²⁵Na in the d5/2–s1/2–d3/2 shell model with a contact force, spin 1/2

²⁵Na is modelled as three protons and six neutrons outside an inert ¹⁶O core, in the finite basis of the orbits 0d5/2, 1s1/2 and 0d3/2 at ε = 0, 0.9 and 5.1 MeV. They interact only through the contact force −C b³ δ(r₁ − r₂), for oscillator orbitals of length b, with C = 60 MeV. Bound E, the lowest of the 1,845 levels with spin I = 1/2.

Bounds are rounded outwards (lower ones down, upper ones up). Gaps come from the printed numbers.

Diagonal elements of the interaction V, in MeV:
d5/2–d5/2, J = 0…5: −3.00, −1.63, −0.69, −0.91, −0.29, −1.43
d5/2–s1/2, J = 2, 3: −0.48, −1.19 (T = 0) and −0.71, 0 (T = 1)
d5/2–d3/2, J = 1…4: −3.60, −1.43, −0.74, −1.43 (T = 0) and 0, −0.34, 0, −1.14 (T = 1)
s1/2–s1/2, J = 0, 1: −2.44, −2.44
s1/2–d3/2, J = 1, 2: −1.19, −0.71 (T = 0) and 0, −0.48 (T = 1)
d3/2–d3/2, J = 0…3: −2.00, −1.20, −0.40, −1.20
Between J = 0 pairs in d5/2, s1/2, d3/2, V ≈ [−3.00, −1.03, −2.45; −1.03, −2.44, −0.84; −2.45, −0.84, −2.00].

Average over all determinants of protons (d5/2)³, neutrons (d5/2)⁶. Pair counts times means of the unrounded V, isospin 0 then 1, are 10.5·(−1.286) + 25.5·(−0.600) for d5/2–d5/2. With Σε = 0, this centroid, taken without regard to spin, is −28.80.

H is the sum over 36 pairs of V + (ε₁ + ε₂)/8, whose lowest eigenvalues, with their (J, T), are at least −5.159 (0, 1), −5.123 (1, 0), −2.042 (3, 0) and −1.845 (2, 1). So E ≥ 36·(−5.159) ≥ −185.73. By Sasaki's bound one pair state holds at most (9 − 1)/2 = 4 pairs, so filling the multiplets gives E ≥ 12·(−5.159) + 12·(−5.123) + 12·(−2.042) ≥ −147.89.

Minimizing ⟨H⟩ over two-body density matrices that obey necessary conditions gives a lower bound. Coupled to good angular momentum, the matrix has 63 entries, with ⟨I²⟩ = 3/4 and ⟨T²⟩ ≥ 15/4. D, Q and G require ⟨O†O⟩ ≥ 0 for O = aa, a†a† and a†a, and T1 and T2 require ⟨O†O + OO†⟩ ≥ 0 for a†a†a† and a†a†a, in blocks labelled by the rank and isospin of O. Where a row's optimum clearly violates a block not yet imposed, one is named. The last row gives up isospin averaging, to fix exactly Z = 3 valence protons.
conditions | blocks, largest size | E ≥ | gap | violated eigenvalue | time
D | 10, 5 | −131.55 | 1656% | G(1, 0): −5.9 | 40 ms
DQ | 20, 5 | −128.76 | 1609% | G(1, 0): −3.5 | 60 ms
DG | 22, 8 | −45.09 | 178% | T2(3/2, 1/2): −0.25 | 80 ms
DQG | 32, 8 | −45.09 | 178% | T2(3/2, 1/2): −0.25 | 0.1 s
+T1 | 45, 22 | −43.57 | 152% | T2(3/2, 1/2): −0.14 | 0.2 s
+T2 | 60, 66 | −40.06 | 92% | – | 0.8 s
+sharp Z | 64, 130 | −37.74 | 53% | – | 13 s
From above, diagonalization (23,558 states, 4 s) gives −34.65. So −37.74 ≤ E ≤ −34.65 MeV, with the lower bound from the +sharp Z row, whose own certificate isn't printed. Gaps to that upper bound are shares of 5.85 MeV, the trial state's gain below the centroid.

In the trial state, the DQG certificate's squares make up its gap of 10.44 MeV (G 67%, D 33%). Of its 12 G blocks, these matter most. Listed, from unrounded values, are the lowest eigenvalue at the DQ optimum, the MeV lost if the block is dropped, its squares' value in the trial state, and the main transitions in its leading square.
block | eigenvalue | loss | value | transitions
(1, 0) | −3.50 | 12 | 0.87 | 49% d3/2→d5/2, 28% d3/2→d3/2, 14% s1/2→s1/2
(3, 0) | −1.85 | 6.4 | 0.74 | 38% d3/2→d5/2, 33% d3/2→d3/2, 25% d5/2→d5/2
(1, 1) | −1.28 | 4.5 | 2.63 | 47% d3/2→d5/2, 21% d5/2→d5/2, 15% s1/2→s1/2
(2, 0) | −2.23 | 2.5 | 1.18 | 54% d3/2→s1/2, 19% d5/2→s1/2, 19% s1/2→d5/2
(2, 1) | −0.50 | 0.32 | 0.63 | 32% d3/2→d5/2, 29% d3/2→s1/2, 15% d3/2→d3/2
(3, 1) | −0.32 | 0.097 | 0.74 | 35% d5/2→d5/2, 26% d3/2→d5/2, 16% s1/2→d5/2
(0, 1) | −0.87 | 0.034 | 0.20 | 66% s1/2→s1/2, 24% d3/2→d3/2, 10% d5/2→d5/2
(4, 0) | −1.17 | 0.0068 | 0.04 | 78% d3/2→d5/2, 22% d5/2→d3/2

The orbits' occupations (uncertified), and the number of pairs in the fullest J = 0 isotriplet:
optimum | d5/2 | s1/2 | d3/2 | pairs
DQ | 5.01 | 2.00 | 1.99 | 22.74
DQG | 6.04 | 1.91 | 1.05 | 2.40
+T1 | 5.86 | 1.88 | 1.26 | 2.27
+T2 | 6.39 | 1.77 | 0.84 | 2.50
diagonalization | 5.98 | 2.43 | 0.59 | 2.37

The lowest level of each of these spins, with the same H, has these two lower bounds and upper bound:
I | DQG | +T2, proton number fixed exactly | E ≤
1/2 | −45.09 | −37.74 | −34.65
3/2 | −44.90 | −37.43 | −33.67
5/2 | −44.50 | −36.91 | −34.82
7/2 | −43.91 | −36.16 | −32.23
9/2 | −43.13 | −35.17 | −32.20
11/2 | −42.15 | −33.88 | −30.01
13/2 | −40.95 | −32.24 | −29.46
These figures can't order I = 1/2, 3/2, 7/2 or 9/2 against I = 5/2. Above the I = 5/2 level, I = 11/2 lies at 0.94 to 6.90 and I = 13/2 lies at 2.58 to 7.45 MeV.